Bose–Bose mixture on the kagome lattice at filling 1/2 + 1/2

Each site of the infinite kagome lattice (corner-sharing triangles) holds any number of bosons a and b, with n = n_a + n_b. A site has 4 neighbours.
H = −Σ_⟨ij⟩ K_ij + Σ u_i, with K_ij = a_i†a_j + ¼b_i†b_j + h.c. and u = (3/2)n_a(n_a − 1) + (3/2)n_b(n_b − 1) + (3/2)n_a n_b.
Bound e, the lowest energy per site at mean density ⟨n_a⟩ = 1/2 and ⟨n_b⟩ = 1/2.

Bounds and percentage ranges are rounded outwards (lower ends down, upper ends up), and the tail's coefficients down. Gaps and other percentages come from the printed numbers.

Anderson's bound writes H as a sum of overlapping cluster Hamiltonians h, each at least its lowest level. A chemical potential handles the density: replacing u by v = u + 2n_a − 0.4n_b shifts e by 0.8. Each h conserves N = Σ n, so small N can be diagonalized (levels at or near the minimum are rounded down, to certified floors). For the tail of large N, h is bounded by a sum of one-site floors, since K_ij ≤ κ_i + κ_j with κ = n_a + ¼n_b, and minimizing over the composition gives u ≥ (9/8)n² − (3/2)n. Of the coefficients of n_a and n_b, the lower is used for n.
A bond has h = −K₁₂ + ¼(v₁ + v₂). On |a, b⟩, |ab, 0⟩ (symmetrized) it is [0.4, −5/4; −5/4, 0.775]. For N = 0…5 the lowest levels, with their (N_a, N_b), are 0, −0.5 (1, 0), −0.6765 (1, 1), −0.655 (2, 1), −0.374 (2, 2), 0.195 (3, 2). For whole n the floor is 0.28125n² − 0.875n ≥ 0.6n − 1.89375 on each end, so h ≥ 0.6N − 3.7875, which is at least −0.1875 from N = 6 on. So e ≥ −0.8 + 2 × (−0.6765) ≥ −2.153.

For the star of bonds around a site, let h be 0.58u + 1.12n_a − 0.21n_b at the centre, plus the mean of 0.42u + 1.3n_a − 0.03n_b − 2K over its 4 neighbours. For N = 0…8 the lowest levels, with their (N_a, N_b), are 0, −0.378 (0, 1), −0.593 (1, 1), −0.718 (2, 1), −0.7749 (2, 2), −0.7752 (2, 3), −0.736 (3, 3), −0.641 (3, 4), −0.479 (4, 4), and none is below −0.269 from there to N = 13. For whole n the floor is 0.6525n² − 1.75n ≥ 0.3n − 1.49 on the centre and 0.11812n² − 0.3325n ≥ 0.3n − 0.83442 on each of 4 tips, so h ≥ 0.3N − 4.82768, which is at least −0.6277 from N = 14 on. The stars add up to H with u replaced by u + 2.42n_a − 0.24n_b, so e ≥ −1.09 − 0.7752 ≥ −1.866.

Trial states bound e from above. The best Gutzwiller product of one-site states that was found has probabilities P(0), P(1), … ≈ 0.263, 0.506, 0.201, 0.028, 0.002, <0.001, … with |⟨a⟩| = 0.69 and |⟨b⟩| = 0.63. From its unrounded amplitudes, on-site energy 0.5981 and hopping −2.3138 give e ≤ −1.715. Products of clusters of 2 sites, holding 1/4 of the bonds, give −1.722.

In the table, a cluster's bonds first have equal weights within a class, each with its share of its ends. Then each u, n_a, n_b and bond gets its own weight. The chemical potential is optimized for every entry. Sectors up to the listed N are certified one by one, on symmetric states, which hold the lowest level by Perron–Frobenius. Gaps from the reweighted bounds to −1.722 are relative to T = 2.31, the size of the hopping energy in the cluster product.
clusters | sites | N ≤ | states in the largest sector | e ≥ (equal) | e ≥ (reweighted) | gap | seconds
bonds | 2 | 18 | 50 | −2.153 | −2.153 | 19% | 0.4
pairs of adjacent bonds | 3 | 10 | 225 | −1.970 | −1.967 | 11% | 0.9
triangles | 3 | 10 | 78 | −1.964 | −1.964 | 10% | 0.3
stars | 5 | 15 | 8579 | −1.867 | −1.865 | 6.2% | 10

Once averaged over the lattice's symmetries, a state has the same ⟨n⟩, ⟨u⟩ and ⟨K⟩ throughout each class, and reweighting exploits that. The optimum of the equally weighted stars has these uncertified averages:
part | averages | its best share of the class's u or K
α: 1 site of degree 4 | ⟨n⟩ = 1.00, ⟨u⟩ = 0.531 | 0.58
β: 4 sites of degree 1 | ⟨n⟩ = 1.00, ⟨u⟩ = 0.479 | 0.42
4 bonds α–β | ⟨K⟩ = 1.19 | 1.00
After reweighting, ⟨u⟩ = 0.507 on sites and ⟨K⟩ = 1.19 on bonds. Leaving the weights of n or of u unoptimized gives −1.866 or −1.867. With all weights free, also making equivalent sites agree on every P(n) up to n = 4 adds nothing visible. At the reweighted optimum (−1.865) the 5-site cluster has N = 5, and P(n) ≈ 0.246, 0.528, 0.205, 0.020, 0.001, <0.001, … on a site of degree 4, against 0.261, 0.509, 0.201, 0.027, 0.002, <0.001, … in the cluster product. Thus −1.865 ≤ e ≤ −1.722, and the Gutzwiller bound is too high by 0.30% to 6.5% of T.

With the hopping scaled by s, using reweighted triangles:
s | e ≥ | Gutzwiller e ≤
1/4 | −0.263 | −0.131
1/2 | −0.789 | −0.604
3/4 | −1.368 | −1.146
5/4 | −2.570 | −2.300
3/2 | −3.180 | −2.894
2 | −4.410 | −4.099
As e is concave in s, the true hopping energy at s = 1 is at least (−4.41 + 1.722)/1 = −2.688 and at most (−1.722 + 0.263)/0.75 < −1.945.